Charge transfer with four strictly correlated electrons on 7 sites of a face-centred cubic lattice

A finite lattice model has four electrons, at most one per site. With coordinates in units of 1/√2, the sites are A (1,0,0), B (0,1,0), C (2,1,0), D (1,2,0), E (0,0,1), F (1,1,1), G (0,2,1). The Coulomb pair energy 60/r is rounded to w = 60, 42, 35 at squared distances r² = 1, 2, 3. For 0 ≤ x ≤ 0.7 the mean occupations are ρ = A 0.65, B 0.45, C 1 − x, D 0.7 − x, E 0.3 + x, F 0.6, G 0.3 + x. A plan is a mixture of configurations (lists of occupied sites) with these means, and V(x) is the least mean repulsion of any plan.

The pair energies are
   B  C  D  E  F  G
A 60 60 42 60 60 35
B    42 60 60 60 60
C       60 35 60 35
D          35 60 60
E             60 42
F                60

Lower bounds. For a potential u on the sites, let c be the least of repulsion minus summed u over the 35 configurations. Averaging over a plan gives V(x) ≥ c + Σ u_i ρ_i(x), a line of slope u_E + u_G − u_C − u_D. Each u below is optimal at the stated x, and a configuration that attains c is in brackets.
1. At x = 0, u = (32, 32, 32, 32, 0, 50, 0) has c = 324 − 128 = 196 (ABCD) and Σuρ = 119.6 − 64x, so V ≥ 315.6 − 64x.
2. At x = 0.7, u = (43, 68, 0, 18, 50, 68, 25) has c = 360 − 229 = 131 (ABEF) and Σuρ = 134.45 + 57x, so V ≥ 265.45 + 57x.
3. Lines 1 and 2 cross at x ≈ 0.41, where u = (18, 25, 0, 7, 0, 43, 0) has c = 292 − 43 = 249 (ABCG) and Σuρ = 53.65 − 7x, so V ≥ 302.65 − 7x.
4. Lines 1 and 3 cross at x ≈ 0.23, where u = (18, 25, 11, 18, 0, 43, 0) has c = 292 − 54 = 238 (ABCG) and Σuρ = 72.35 − 29x, so V ≥ 310.35 − 29x.
5. Lines 2 and 3 cross at x ≈ 0.58, where u = (25, 32, 0, 7, 14, 50, 7) has c = 335 − 114 = 221 (ABFG) and Σuρ = 71.85 + 14x, so V ≥ 292.85 + 14x.
6. Lines 1 and 4 cross at x = 0.15, where u = (25, 25, 18, 25, 0, 43, 0) has c = 292 − 68 = 224 (ABCG) and Σuρ = 88.8 − 43x, so V ≥ 312.8 − 43x.
7. Lines 2 and 5 cross at x ≈ 0.64, where u = (43, 50, 0, 7, 32, 50, 7) has c = 317 − 132 = 185 (ABDE) and Σuρ = 97.05 + 32x, so V ≥ 282.05 + 32x.
8. Lines 2 and 7 cross at x ≈ 0.66, where u = (43, 61, 0, 18, 43, 61, 18) has c = 317 − 165 = 152 (ABDE) and Σuρ = 122.9 + 43x, so V ≥ 274.9 + 43x.

Upper bounds. At both ends, and wherever the highest line changes, a plan attains it:
x = 0: 0.3 CDEF + 0.25 ABCF + 0.25 ACDG + 0.1 ABCD + 0.05 ABCG + 0.05 BCDF costs 0.3·310 + 0.25·342 + 0.25·292 + 0.1·324 + 0.05·292 + 0.05·342 = 315.6.
Lines 1 and 6, x = 2.8/21 = 2/15: 0.35 CDEF + 19/60 ABCG + 2/15 ABDF + 7/60 ACFG + 1/12 ACDE costs 0.35·310 + (19/60)·292 + (2/15)·342 + (7/60)·310 + (1/12)·292 = 4606/15.
Lines 6 and 4, x = 2.45/14 = 0.175: 0.4 ABCG + 0.35 CDEF + 0.125 ADEF + 0.075 ACFG + 0.05 ABDF costs 0.4·292 + 0.35·310 + 0.125·317 + 0.075·310 + 0.05·342 = 305.275.
Lines 4 and 3, x = 7.7/22 = 0.35: 0.3 ABCG + 0.25 CEFG + 0.2 ADEF + 0.1 ADEG + 0.1 BCEF + 0.05 ABDF costs 0.3·292 + 0.25·292 + 0.2·317 + 0.1·274 + 0.1·317 + 0.05·342 = 300.2.
Lines 3 and 5, x = 9.8/21 = 7/15: 7/30 ABFG + 13/60 ADEG + 13/60 BCEF + 11/60 ACEG + 2/15 CEFG + 1/60 ADEF costs (7/30)·335 + (13/60)·274 + (13/60)·317 + (11/60)·267 + (2/15)·292 + (1/60)·317 = 17963/60.
Lines 5 and 7, x = 10.8/18 = 0.6: 0.4 AEFG + 0.25 BCEG + 0.1 ABFG + 0.1 ADEG + 0.1 BCEF + 0.05 ACEG costs 0.4·317 + 0.25·274 + 0.1·335 + 0.1·274 + 0.1·317 + 0.05·267 = 301.25.
Lines 7 and 8, x = 7.15/11 = 0.65: 0.5 AEFG + 0.3 BCEG + 0.05 ABEG + 0.05 ABFG + 0.05 ADEG + 0.05 BCEF costs 0.5·317 + 0.3·274 + 0.05·317 + 0.05·335 + 0.05·274 + 0.05·317 = 302.85.
Lines 8 and 2, x = 9.45/14 = 0.675: 0.55 AEFG + 0.325 BCEG + 0.075 ABEG + 0.025 ABFG + 0.025 BDEF costs 0.55·317 + 0.325·274 + 0.075·317 + 0.025·335 + 0.025·335 = 303.925.
x = 0.7: 0.55 AEFG + 0.3 BCEG + 0.1 ABEG + 0.05 BEFG costs 0.55·317 + 0.3·274 + 0.1·317 + 0.05·342 = 305.35.
Mixing neighbouring plans attains it in between, so V is exact throughout. Its greatest sag below its end-to-end chord is 10.28, and relative to that the largest gap was 104% with 2 lines, 26% with 3, 23% with 4, 6.5% with 5 or 6 and 1.5% with 7.

At a kink two potentials are optimal, so their difference stops a combination of counts n from fluctuating:
x | slope | in every optimal plan
2/15 | −64 → −43 | n(EG) − n(C) = 0
0.175 | −43 → −29 | n(ACD) = 2
0.35 | −29 → −7 | n(CD) = 1
7/15 | −7 → 14 | n(E) − n(CD) = 0
0.6 | 14 → 32 | n(ABE) = 2
0.65 | 32 → 43 | n(AC) = 1
0.675 | 43 → 57 | n(ACD) = 1
For any bias b between −29 and −7, V(x) − bx is least at x = 0.35.